Exactly solvable pieces for the mixed-spin (5/2, 2) Heisenberg model on the bond-decorated lonsdaleite lattice, J = (1, 1/2)

Spins 5/2 (A and C sites) and 2 (B sites) sit on the infinite lonsdaleite lattice with an extra site on every bond. Its 3D cell has twelve sites (A1 to A4, B1 to B6, C1, C2), and B3(0,1,0) is B3 shifted by (0,1,0) cells. Each cell's 16 bonds form two symmetry classes:
class 1, J₁ = 1: A1–B1, A1–B2, A1–B3(0,1,0), A2–B1, A2–B2(1,0,0), A2–B3, A3–B4, A3–B5(−1,0,0), A3–B6, A4–B4, A4–B5, A4–B6(0,−1,0) (making sheets)
class 2, J₂ = 1/2: A1–C1, A2–C2, A3–C1, A4–C2(0,0,1) (making three-site paths)
H = Σ J Sᵢ·Sⱼ counts each bond once, with ħ = 1. Bound the ground-state energy per site, e.

Decimal bounds are rounded outwards (lower ones down, upper ones up). Gaps and percentages come from the printed numbers.

Let cₖ be the mean of ⟨S·S⟩ over class k. The classes have 1 and 1/3 bonds per site, so e = c₁ + (1/6)c₂. An operator inequality on a small piece, averaged over its symmetry copies, constrains c₁ and c₂ in any state. Minimizing e under such constraints gives a lower bound. A piece's sites are numbered as listed, and a sum of spins shares its letter with its quantum number.

Single bonds allow −7 ≤ c₁ ≤ 5 for spins 2 and 5/2 and −35/4 ≤ c₂ ≤ 25/4 for spins 5/2 and 5/2, so e ≥ −203/24, with the optimum c = (−7, −35/4).

Stars.
(a) On the three-arm star {A1, B1, B2, B3(0,1,0)}, K = S₂+S₃+S₄ and T = S₁+K give S₁·K = (1/2)T(T+1) − (1/2)K(K+1) − 35/8, with minimum −35/2 at (K, T) = (6, 7/2) (next −15 at (5, 5/2), then −13 at (6, 9/2)). Its three bonds of class 1 give 3c₁ ≥ −35/2, which the last optimum's −21 violates.
(b) On the four-arm star {A1, B1, B2, B3(0,1,0), C1}, K = S₂+S₃+S₄+S₅ and T = S₁+K give S₁·K = (1/2)T(T+1) − (1/2)K(K+1) − 35/8, with minimum −95/4 at (K, T) = (17/2, 6) (next −85/4 at (15/2, 5), then −75/4 at (13/2, 4)). Its bonds 1–2, 1–3, 1–4 (class 1) and 1–5 (class 2) give 3c₁ + c₂ ≥ −95/4, which the last optimum's −119/4 violates.
By (a) and (b), e = (1/6)(3c₁) + (1/6)(3c₁ + c₂) ≥ −35/12 − 95/24 = −55/8, now at c = (−35/6, −25/4).

Trial states give upper bounds.
Put B1, B2, B3, B4, B5, B6, C1 and C2 down and A1, A2, A3 and A4 up in every cell. Then 12 of 12 and 4 of 4 bonds are antiparallel, so c = (−5, −25/4) and e ≤ −145/24 < −6.0416.
On each antiparallel bond, with i up and j down, now apply exp(−2iθ SˣᵢSʸⱼ), and write s = sin θ, u = cos θ. These gates commute, and a partner of spin S shortens a site's mean spin by u^(2S). Summing 2S over a site's partners gives m = 17 (A1, A2, A3, A4) and 10 (B1, B2, B3, B4, B5, B6, C1, C2). With g = uᵐ⁻¹, a gated bond's ⟨S·S⟩ is multiplied by gᵢgⱼ + s(gᵢ + gⱼ):
  c₁ = −5u²⁵ − 5su⁹ − 5su¹⁶
  c₂ = −(25/4)u²⁵ − (25/4)su⁹ − (25/4)su¹⁶
At s = 0.08, c ≈ (−5.3830, −6.7287) and e ≤ −6.5044.

Each row keeps the pieces above it, except in the last column. Gaps run from the exact fractions above to the −6.5044 of the gated state, relative to its magnitude.
pieces added | inequalities kept for these pieces (the strongest for each left side) | e ≥ | gap | e ≥ from these and single bonds
single bonds | 4 | −8.4584 | 30% | −8.4584
stars | 5 | −6.8750 | 5.7% | −6.8750
Of the inequalities kept in all rows together, three aren't printed above, as no bound in the table needs them.

So −6.8750 ≤ e ≤ −6.5044. The gated state leaves slack 1.3510 in (a) and 0.8723 in (b). Multiplied by 1/6 and 1/6, that is 61% and 39% of the gap of 0.3706. With e ≤ −6.5044, the inequalities above force −5.834 ≤ c₁ ≤ −5.092; −8.474 ≤ c₂ ≤ −4.026. Separable pairs have c₁ ≥ −5, so there are entangled bonds in class 1.

Varying J₂ alone also uses:
  2c₂ ≥ −15, from equal weights on the two-arm star {C1, A1, A3}
The bound is then a broken line:
J₂ | optimal c | e ≥
0 to 1 | (−35/6, −25/4) | −35/6 − (25/12)J₂
1 to 2 | (−65/12, −15/2) | −65/12 − (5/2)J₂